Whole electrons as constraints: triplet SbO⁻ as its bond stretches, (8e, 6o)

The bond length is set to r = 1.9, 3.8, 4.7 and 6.1 Å. At each point H is the Coulomb Hamiltonian of 8 electrons in the 6 active orbitals of a ³A₂ CASSCF/def2-SVP (core potential on Sb) solution, with 12 inner orbitals (7 a₁, 1 a₂, 2 b₁, 2 b₂) kept full. This finite model is defined by its integrals in double precision, and its lower bounds say nothing about the continuum.

The active orbitals are rotated to diagonalize their Löwdin population on one side of the bond, A (Sb), assigned to A if that exceeds ½, and made natural within each side. At 6.1 Å, A has orbitals 1, 2 and 3 of these (C2v labels):
1 (b₂): Sb 5pπ
2 (b₁): Sb 5pπ
3 (a₁): Sb 5pσ
4 (b₁): O 2pπ
5 (a₁): O 2pσ
6 (b₂): O 2pπ

E(r) is H's lowest triplet eigenvalue, in millihartree (mEh) from −314.070 hartree, and the stretching energy is E(6.1 Å) − E(1.9 Å). Do the density-matrix lower bounds share out fractions of an electron, and what does it buy to forbid that?

Energy bounds are rounded outwards (lower ones down, upper ones up). The gaps and percentages that follow come from the printed numbers, and are rounded up where marked ≤.

⟨H⟩ is linear in the one- and two-electron density matrices (the moments), so its minimum under conditions that every state obeys is a lower bound, here certified in interval arithmetic. The minimizing moments are called the optimum. With annihilators a, occupations n = a†a and their total N, ⟨B†B⟩ ≥ 0 for any linear combination B of monomials aa (D), a†a† (Q) or a†a (G). For aaa (T1) or a†aa (T2), the three-electron terms cancel in ⟨B†B + BB†⟩ ≥ 0. With S_z = S = 1, the sum rules are ⟨X(N↑ − 5)⟩ = ⟨X(N↓ − 3)⟩ = ⟨XS₊⟩ = 0 for X = 1 or a†a.

A count K, meaning a sum of occupations with integer coefficients, has integer eigenvalues, so ⟨(K − j)(K − j − 1)⟩ ≥ 0 for every whole j. This cut is linear in the moments. It says that if ⟨K⟩ has the fractional part f, then K's variance is at least f(1 − f), where G only asks for 0.

Full CI gives a numerically exact trial state Ψ, and a stretching energy of 104.916 mEh. Each lower bound below is followed by its gap to the trial energy, as a share of that. N_A counts the active electrons on A, and is listed by its mean and variance (rounded and uncertified). A ! marks a variance that no state could have.
r | E ≤ | N_A in Ψ | E ≥ by DQG | its N_A | E ≥ by DQG+T1+T2 | its N_A
1.9 Å | −0.236 | 3.354, 0.445 | −3.13 (2.8%) | 3.362, 0.418 | −0.688 (0.43%) | 3.354, 0.437
3.8 Å | 102.469 | 3.983, 0.019 | 80.5 (21%) | 3.742, 0.010 ! | 82.2 (19%) | 3.744, 0.009 !
4.7 Å | 104.086 | 3.999, 0.002 | 77.1 (26%) | 3.730, 0.001 ! | 78.0 (25%) | 3.728, 0.001 !
6.1 Å | 104.680 | 4.000, 0.000 | 72.6 (31%) | 3.715, 0.000 ! | 73.2 (30%) | 3.712, 0.000 !
So at 6.1 Å, DQG and DQG+T1+T2 share the charge between the sides as no state or mixture of states could.

At 6.1 Å, Ψ has the leading weights |211211⟩ 1.00 (digits are occupations), and the mean occupations 2.00, 1.00, 1.00, 2.00, 1.00, 1.00. The DQG optimum has 1.57, 1.08, 1.06, 2.00, 1.14, 1.14. Another triplet lies within 1 mEh of Ψ, so a difference in occupations need not be an error. A search over coefficients 0 and ±1 now adds, at first one at a time, cuts that are violated by over 0.001 (n with no arrow counts both spins). Each line describes the optimum under the cuts above it, only the first few are shown, and a sum marked ≈ was taken before rounding. From DQG, each line's cut is the best of up to six tried, except an opening one for N_A.

From DQG, where E ≥ 72.6:
K = N_A = n₁ + n₂ + n₃ has the mean 1.574 + 1.081 + 1.061 ≈ 3.715 and, from its terms' variances and covariances, the variance 0.245 + 0.074 + 0.057 + 2(−0.131 − 0.114 + 0.056) ≈ 0.000, below 0.715×0.285 = 0.204 (in Ψ, 4.000 and 0.000). Imposing ⟨(K − 3)(K − 4)⟩ ≥ 0 gives E ≥ 104.678, with 99.99% of the gap closed.

From DQG+T1+T2, where E ≥ 73.2:
K = N_A = n₁ + n₂ + n₃ has the mean 3.712 and the variance 0.000, below 0.712×0.288 = 0.205 (in Ψ, 4.000 and 0.000). Imposing ⟨(K − 3)(K − 4)⟩ ≥ 0 gives E ≥ 104.678, with 99.99% of the gap closed.

At 3.8 Å, the orbitals are 1 [Sb 5pπ, b₂], 2 [Sb 5pπ, b₁], 3 [Sb 5pσ, a₁], 4 [O 2pπ, b₁], 5 [O 2pσ, a₁] and 6 [O 2pπ, b₂], with the first 3 on A. Ψ has the leading weights |211211⟩ 0.979, |210221⟩ 0.017, |212201⟩ 0.0012, |121112⟩ 0.0012, and the mean occupations 2.00, 1.00, 0.98, 2.00, 1.02, 1.00. The DQG optimum has 1.57, 1.13, 1.05, 1.99, 1.14, 1.13.

From DQG, where E ≥ 80.5:
K = N_A = n₁ + n₂ + n₃ has the mean 1.569 + 1.128 + 1.045 ≈ 3.742 and, from its terms' variances and covariances, the variance 0.247 + 0.113 + 0.064 + 2(−0.153 − 0.093 + 0.040) ≈ 0.010, below 0.742×0.258 = 0.191 (in Ψ, 3.983 and 0.019). Imposing ⟨(K − 3)(K − 4)⟩ ≥ 0 gives E ≥ 100.857, with 93% of the gap closed.
K = n₃ + n₅ has the mean 2.149 and the variance 0.077, below 0.149×0.851 = 0.127 (in Ψ, 2.000 and 0.001). Imposing ⟨(K − 2)(K − 3)⟩ ≥ 0 gives E ≥ 101.005, with 93% of the gap closed so far.
K = n₁ + n₂ + n₃↑ has the mean 3.614 and the variance 0.208, below 0.614×0.386 = 0.237 (in Ψ, 3.690 and 0.215). Imposing ⟨(K − 3)(K − 4)⟩ ≥ 0 gives E ≥ 101.181, with 94% of the gap closed so far.

From DQG+T1+T2, where E ≥ 82.2:
K = N_A = n₁ + n₂ + n₃ has the mean 3.744 and the variance 0.009, below 0.744×0.256 = 0.190 (in Ψ, 3.983 and 0.019). Imposing ⟨(K − 3)(K − 4)⟩ ≥ 0 gives E ≥ 101.557, with 96% of the gap closed.
K = n₁ + n₂ has the mean 2.9669 and the variance 0.0231, below 0.9669×0.0331 = 0.0320 (in Ψ, 2.9991 and 0.0017). Imposing ⟨(K − 2)(K − 3)⟩ ≥ 0 gives E ≥ 101.628, with 96% of the gap closed so far.

The lower bounds after up to 14 such cuts each (at most 12 a round), with the share of each gap that the cut for N_A alone closes, and that all of them close (– if the search found none violated by over 0.001, or there was no gap):
r | DQG and cuts | N_A alone | all cuts | DQG+T1+T2 and cuts | N_A alone | all cuts
1.9 Å | −3.13 (2.8%) | – | – | −0.688 (0.43%) | – | –
3.8 Å | 101.198 (1.2%) | 93% (E ≥ 100.857) | 94% | 101.670 (0.76%) | 96% (E ≥ 101.557) | 96%
4.7 Å | 103.985 (0.096%) | 99.6% (E ≥ 103.981) | 99.6% | 104.006 (0.076%) | 99.7% (E ≥ 104.006) | 99.7%
6.1 Å | 104.678 (≤ 0.0020%) | 99.99% (E ≥ 104.678) | 99.99% | 104.678 (≤ 0.0020%) | 99.99% (E ≥ 104.678) | 99.99%

At 6.1 Å, DQG with cuts (0.4 s, the whole search included) is tighter than DQG+T1+T2 without (1.3 s). In this orbital space the stretching energy is at least 72.6 − (−0.236) = 72.836 mEh by DQG, and at least 104.678 − (−0.236) = 104.914 by DQG+T1+T2 and cuts.